Bounds without integrals for a linear rotor in an axial field

(a) A linear rotor has H = L² + V with V = 4 cos²θ − 2 cos⁴θ, in units of its rotational constant. E₀ is its lowest energy. Enclose E₀ between the extremes of local energies.
(b) As in (a), with V = 4 cos²θ − 4 cos⁴θ.
(c) As in (a), with V = 4 cos²θ − 6 cos⁴θ.

Bounds are rounded outwards (lower ones down, upper ones up). Gaps and percentages come from the rounded numbers as printed.

(a) The ground state has no node, so work among functions of θ alone. Here ∇²ψ = ψ″ + ψ′ cot θ, with weight sin θ. With c = cos θ ∈ [−1, 1], V = 4c² − 2c⁴.

The positive function φ = exp(−∫W dθ) has the local energy U = Hφ/φ = V + div W − W², where div W = W′ + W cot θ. Barta's inequality gives E₀ ≥ inf U. If φ has finite energy, its energy is an average of U, so E₀ ≤ sup U too.

With W = ac sin θ, U = (a² − 2)c⁴ + (−a² + 3a + 4)c² − a, and inf U is largest near a = −0.667. For W = −(2c/3) sin θ,
  div W = 2/3 − 2c² and W² = 4c²/9 − 4c⁴/9
  U = −14c⁴/9 + 14c²/9 + 2/3
  U − 2/3 = 14c²/9 − 14c⁴/9 = (14/9)c²(1 − c²) ≥ 0
so E₀ ≥ 2/3 > 0.666.

The same form can make sup U small instead. For W = −(5c/6) sin θ,
  div W = 5/6 − 5c²/2 and W² = 25c²/36 − 25c⁴/36
  U = −47c⁴/36 + 29c²/36 + 5/6
  209/216 − U = 47c⁴/36 − 29c²/36 + 29/216 = (29/24)(c² − 1/3)² + 7c⁴/72 ≥ 0
so E₀ ≤ 209/216 < 0.968. Here φ is smooth and bounded.

So 0.666 ≤ E₀ ≤ 0.968, a gap of 35% of the zero-point energy. Numerically (uncertified) E₀ ≈ 0.8585. On the same scale the lower bound misses it by 22%, and the upper by 13%.

(b) With c = cos θ ∈ [−1, 1], V = 4c² − 4c⁴.

With W = (bc³ + ac) sin θ, U = b²c⁸ + (2ab − b²)c⁶ + (a² − 2ab + 5b − 4)c⁴ + (−a² + 3a − 3b + 4)c² − a, and inf U is largest near a = −0.534 and b = 0.791. For W = (4c³/5 − 27c/50) sin θ,
  div W = 4c⁴ − 201c²/50 + 27/50 and W² = −16c⁸/25 + 188c⁶/125 − 2889c⁴/2500 + 729c²/2500
  U = 16c⁸/25 − 188c⁶/125 + 2889c⁴/2500 − 779c²/2500 + 27/50
  U − 41/80 = (16/25)(c⁴ − 47c²/40 + 1/5)² + (2/125)(c² − 27/80)² + 31/400000 ≥ 0
so E₀ ≥ 41/80 = 0.5125.

The same form can make sup U small instead. For W = (4c³/5 − 8c/15) sin θ,
  div W = 4c⁴ − 4c² + 8/15 and W² = −16c⁸/25 + 112c⁶/75 − 256c⁴/225 + 64c²/225
  U = 16c⁸/25 − 112c⁶/75 + 256c⁴/225 − 64c²/225 + 8/15
  8/15 − U = (16/25)c²(1 − c²)(c² − 2/3)² ≥ 0
so E₀ ≤ 8/15 < 0.5334. Here φ is smooth and bounded.

So 0.5125 ≤ E₀ ≤ 0.5334, a gap of 4.0% of the zero-point energy. Numerically (uncertified) E₀ ≈ 0.52375. On the same scale the lower bound misses it by 2.1%, and the upper by 1.8%.

(c) With c = cos θ ∈ [−1, 1], V = 4c² − 6c⁴.

With W = ac³ sin θ, U = a²c⁸ − a²c⁶ + (5a − 6)c⁴ + (4 − 3a)c², and inf U is largest near a = 1.00. For W = c³ sin θ,
  div W = 5c⁴ − 3c² and W² = c⁶ − c⁸
  U = c⁸ − c⁶ − c⁴ + c²
  U = c²(1 − c²)²(c² + 1) ≥ 0
so E₀ ≥ 0.

The same form can make sup U small instead. For W = (13c³/12) sin θ,
  div W = 65c⁴/12 − 13c²/4 and W² = 169c⁶/144 − 169c⁸/144
  U = 169c⁸/144 − 169c⁶/144 − 7c⁴/12 + 3c²/4
  1/6 − U = (1 − c²)[(169/144)c²(c² − 1/2)² + (169/144)(c² − 3/8)² + c²/288 + 5/3072] ≥ 0
so E₀ ≤ 1/6 < 0.167. Here φ is smooth and bounded.

With W = (bc³ + ac) sin θ, U = b²c⁸ + (2ab − b²)c⁶ + (a² − 2ab + 5b − 6)c⁴ + (−a² + 3a − 3b + 4)c² − a, and inf U is largest near a = −0.0750 and b = 1.21. For W = (5c³/4 − 3c/40) sin θ,
  div W = 25c⁴/4 − 159c²/40 + 3/40 and W² = −25c⁸/16 + 7c⁶/4 − 309c⁴/1600 + 9c²/1600
  U = 25c⁸/16 − 7c⁶/4 + 709c⁴/1600 + 31c²/1600 + 3/40
  U − 7/100 = (25/16)(c⁴ − 14c²/25 − 1/50)² + (1/64)(c² − 1/2)² + 3/6400 ≥ 0
so E₀ ≥ 7/100 = 0.07.

The same form can make sup U small instead. For W = (6c³/5 − 2c/15) sin θ,
  div W = 6c⁴ − 4c² + 2/15 and W² = −36c⁸/25 + 44c⁶/25 − 76c⁴/225 + 4c²/225
  U = 36c⁸/25 − 44c⁶/25 + 76c⁴/225 − 4c²/225 + 2/15
  2/15 − U = −36c⁸/25 + 44c⁶/25 − 76c⁴/225 + 4c²/225 = (36/25)c²(1 − c²)(c² − 1/9)² ≥ 0
so E₀ ≤ 2/15 < 0.134. Here φ is smooth and bounded.

So 0.070 ≤ E₀ ≤ 0.134, a gap of 3.0% of the zero-point energy (2.10). Numerically (uncertified) E₀ ≈ 0.0995. On the same scale the lower bounds 0.000 and 0.070 miss it by 4.7% and 1.4%, and the upper bounds 0.167 and 0.134 by 3.2% and 1.6%.